An expectation value from energy bounds for an oscillator with a non-polynomial term in three dimensions

(a) A particle in three dimensions has H = −∇² + V with V = 4r² + 2/(1 + r²) − 1/(1 + r²)² (ħ²/2m = 1). E₀ is its lowest energy. Enclose ⟨1/(r² + 1)²⟩₀, the average in the eigenstate of energy E₀.
(b) E₀ is its lowest energy with angular momentum ℓ = 1. The rest is as in (a).

Bounds are rounded outwards (lower ones down, upper ones up). Gaps and percentages come from the rounded numbers as printed.

(a) The ground state has no node, so work among radial states. Here ∇²ψ = ψ″ + 2ψ′/r, with weight r². Put y = 1/(1 + r²) ∈ (0, 1], so that y′ = −2ry², r² = 1/y − 1 and V = 4/y − 4 + 2y − y².

If H + λO ≥ e, then E₀ + λ⟨O⟩₀ ≥ e. With an upper bound on E₀, each sign of λ bounds ⟨O⟩₀ from one side. Here O = y². Take ψ = (1 − 4y/5)φ with φ = y³, so that ψ′/φ = r(32y²/5 − 6y). Averaging over the normalized φ², ⟨yⁿ⁺¹⟩/⟨yⁿ⟩ = (2n + 9)/(2(n + 6)), so ⟨1/y⟩ = 10/7, ⟨y⟩ = 3/4, ⟨y²⟩ = 33/56, ⟨y³⟩ = 429/896 and ⟨y⁴⟩ = 715/1792. Then
  norm = ⟨1 − 8y/5 + 16y²/25⟩ = 1 − 6/5 + 66/175 = 31/175
  kinetic = ⟨36y − 564y²/5 + 2944y³/25 − 1024y⁴/25⟩ = 27 − 4653/70 + 9867/175 − 572/35 = 199/350
  potential = ⟨4/y − 52/5 + 274y/25 − 169y²/25 + 72y³/25 − 16y⁴/25⟩ = 40/7 − 52/5 + 411/50 − 5577/1400 + 3861/2800 − 143/560 = 118/175
and E₀ ≤ (199/350 + 118/175)/(31/175) = 435/62 < 7.017.

For real W(r), integrating ‖ψ′ + Wψ‖² by parts gives H = A†A + U, with A = d/dr + W and U = V + div W − W², where div W = W′ + 2W/r. As A†A ≥ 0, H ≥ inf U, and a number lies under U if the difference can be written with no negative term.

With λ = 4, V becomes 4/y − 4 + 2y + 3y². For W = r(2 − 16y/25 − 11y²/50),
  div W = 6 − 16y/25 − 53y²/50 − 22y³/25 and W² = 4/y − 164/25 + 1306y/625 + 94y²/125 − 583y³/2500 − 121y⁴/2500
  U = 214/25 − 456y/625 + 297y²/250 − 1617y³/2500 + 121y⁴/2500
  U − 4207/500 = (y − 1/2)²[(1 − y)(11/20 − 121y/2500) + 7/300] + (1/240)(y − 4/5)² ≥ 0
so H + 4O ≥ 4207/500 = 8.414. Hence ⟨O⟩₀ ≥ (4207/500 − 435/62)/4 = 21667/62000 > 0.349.

With λ = −9, V becomes 4/y − 4 + 2y − 10y². For W = r(17/10 + 73y/40),
  div W = 51/10 + 73y/40 + 73y²/20 and W² = 289/(100y) + 663/200 − 4599y/1600 − 5329y²/1600
  U = 111/(100y) − 443/200 + 10719y/1600 − 4831y²/1600
  y(U − 41/16) = 111/100 − 1911y/400 + 10719y²/1600 − 4831y³/1600 = (y − 3/5)²(24609/8000 − 4831y/1600) + 519/200000 + 33y/40000 ≥ 0
so H − 9O ≥ 41/16 > 2.562. Hence ⟨O⟩₀ ≤ (41/16 − 435/62)/(−9) = 2209/4464 < 0.495.

So 0.349 ≤ ⟨1/(r² + 1)²⟩₀ ≤ 0.495, a gap of 65% of the observable's standard deviation (0.225). Numerically (uncertified) ⟨1/(r² + 1)²⟩₀ ≈ 0.4204. On the same scale the lower bound misses it by 32%, and the upper by 33%.

(b) Writing ψ = rYf(r), with Y a spherical harmonic, makes f a radial function in 5 dimensions, with ∇²f = f″ + 4f′/r and weight r⁴.

Take f = (1 − y)φ with φ = y^(15/4), so that f′/φ = r(19y²/2 − 15y/2). Averaging over the normalized φ², ⟨yⁿ⁺¹⟩/⟨yⁿ⟩ = 2(n + 5)/(2n + 15), so ⟨1/y⟩ = 13/8, ⟨y⟩ = 2/3, ⟨y²⟩ = 8/17, ⟨y³⟩ = 112/323 and ⟨y⁴⟩ = 256/969. Then
  norm = ⟨1 − 2y + y²⟩ = 1 − 4/3 + 8/17 = 7/51
  kinetic = ⟨225y/4 − 795y²/4 + 931y³/4 − 361y⁴/4⟩ = 75/2 − 1590/17 + 1372/17 − 1216/51 = 5/6
  potential = ⟨4/y − 12 + 14y − 9y² + 4y³ − y⁴⟩ = 13/2 − 12 + 28/3 − 72/17 + 448/323 − 256/969 = 1397/1938
and E₀ ≤ (5/6 + 1397/1938)/(7/51) = 1506/133 < 11.33. That decimal is used below.

For real W(r), integrating ‖f′ + Wf‖² by parts gives H = A†A + U, with A = d/dr + W and U = V + div W − W², where div W = W′ + 4W/r.

With λ = 21, V becomes 4/y − 4 + 2y + 20y². For W = r(5/3 − 3y²),
  div W = 25/3 − 3y² − 12y³ and W² = 25/(9y) − 25/9 − 10y + 10y² + 9y³ − 9y⁴
  U = 11/(9y) + 64/9 + 12y + 7y² − 21y³ + 9y⁴
  y(U − 134/9) = 11/9 − 70y/9 + 12y² + 7y³ − 21y⁴ + 9y⁵ = (y − 1/3)²[9y(y − 5/6)² + (11 − 41y/4)] ≥ 0
so H + 21O ≥ 134/9 > 14.888. Hence ⟨O⟩₀ ≥ (134/9 − 11.33)/21 = 3203/18900 > 0.169.

With λ = −21, V becomes 4/y − 4 + 2y − 22y². For W = r(39/25 + 16y/5),
  div W = 39/5 + 48y/5 + 32y²/5 and W² = 1521/(625y) + 4719/625 + 32y/125 − 256y²/25
  U = 979/(625y) − 2344/625 + 1418y/125 − 134y²/25
  y(U − 37/10) = 979/625 − 9313y/1250 + 1418y²/125 − 134y³/25 = (y − 1/2)²(61079/11250 − 134y/25) + (6241/11250)(y − 97/158)² ≥ 0
so H − 21O ≥ 37/10 = 3.7. Hence ⟨O⟩₀ ≤ (37/10 − 11.33)/(−21) = 109/300 < 0.364.

So 0.169 ≤ ⟨1/(r² + 1)²⟩₀ ≤ 0.364, a gap of 118% of the observable's standard deviation (0.165). Numerically (uncertified) ⟨1/(r² + 1)²⟩₀ ≈ 0.2634. On the same scale the lower bound misses it by 57%, and the upper by 61%.